Charge transfer with three strictly correlated electrons on 6 sites of a honeycomb lattice

A finite lattice model has three electrons, at most one per site. Along two unit vectors at 60°, the sites are A (2,0), B (1,1), C (3,1), D (1,2), E (2,2), F (0,3):

   A
  B   C
   D E
  F

The softened Coulomb pair energy 200/√(r² + 1) is rounded to w = 141, 100, 89, 71 at squared distances r² = 1, 3, 4, 7. For 0 ≤ x ≤ 0.8 the mean occupations are ρ = A 1 − x, B 0.7, C 0.4, D 0.4, E 0.2 + x, F 0.3. A plan is a mixture of configurations (lists of occupied sites) with these means, and V(x) is the least mean repulsion of any plan.

The pair energies are
    B   C   D   E   F
A 141 100 100  89  71
B      89 141 100 100
C         100 141  71
D             141 141
E                 100

Lower bounds. For a potential u on the sites, let c be the least of repulsion minus summed u over the 20 configurations. Averaging over a plan gives V(x) ≥ c + Σ u_i ρ_i(x), a line of slope u_E − u_A. Each u below is optimal at the stated x, and a configuration that attains c is in brackets.
1. At x = 0, u = (70, 100, 18, 70, 18, 0) has c = 330 − 188 = 142 (ABC) and Σuρ = 178.8 − 52x, so V ≥ 320.8 − 52x.
2. At x = 0.8, u = (0, 52, 52, 104, 104, 22) has c = 330 − 208 = 122 (ADE) and Σuρ = 126.2 + 104x, so V ≥ 248.2 + 104x.
3. Lines 1 and 2 cross at x ≈ 0.47, where u = (30, 70, 30, 70, 70, 0) has c = 330 − 170 = 160 (ABE) and Σuρ = 133 + 40x, so V ≥ 293 + 40x.
4. Lines 1 and 3 cross at x ≈ 0.30, where u = (52, 82, 0, 82, 30, 12) has c = 382 − 216 = 166 (ABD) and Σuρ = 151.8 − 22x, so V ≥ 317.8 − 22x.

Upper bounds. At both ends, and wherever the highest line changes, a plan attains it:
x = 0: 0.3 ABF + 0.3 ACD + 0.2 ABE + 0.1 ABC + 0.1 ABD costs 0.3·312 + 0.3·300 + 0.2·330 + 0.1·330 + 0.1·382 = 320.8.
Lines 1 and 4, x = 3/30 = 0.1: 0.3 ABE + 0.3 ACD + 0.2 ABF + 0.1 ABD + 0.1 BCF costs 0.3·330 + 0.3·300 + 0.2·312 + 0.1·382 + 0.1·260 = 315.6.
Lines 4 and 3, x = 24.8/62 = 0.4: 0.4 BCD + 0.3 ABE + 0.3 AEF costs 0.4·330 + 0.3·330 + 0.3·260 = 309.
Lines 3 and 2, x = 44.8/64 = 0.7: 0.3 ADE + 0.3 BCE + 0.3 BEF + 0.1 BCD costs 0.3·330 + 0.3·330 + 0.3·300 + 0.1·330 = 321.
x = 0.8: 0.3 BCE + 0.3 BEF + 0.2 ADE + 0.1 BDE + 0.1 CDE costs 0.3·330 + 0.3·300 + 0.2·330 + 0.1·382 + 0.1·382 = 331.4.
Mixing neighbouring plans attains it in between, so V is exact throughout. Its greatest sag below its end-to-end chord is 17.1, and relative to that the largest gap was 88% with 2 lines and 35% with 3.

At a kink two potentials are optimal, so their difference stops a combination of counts n from fluctuating:
x | slope | in every optimal plan
0.1 | −52 → −22 | n(DEF) = 1
0.4 | −22 → 40 | 26n(E) + 21n(C) − 5n(A) = 21, and also n(AC) = 1
0.7 | 40 → 104 | 3n(DE) − 10n(B) − 13n(A) = −7, and also n(AB) = 1
For any bias b between 40 and 104, V(x) − bx is least at x = 0.7.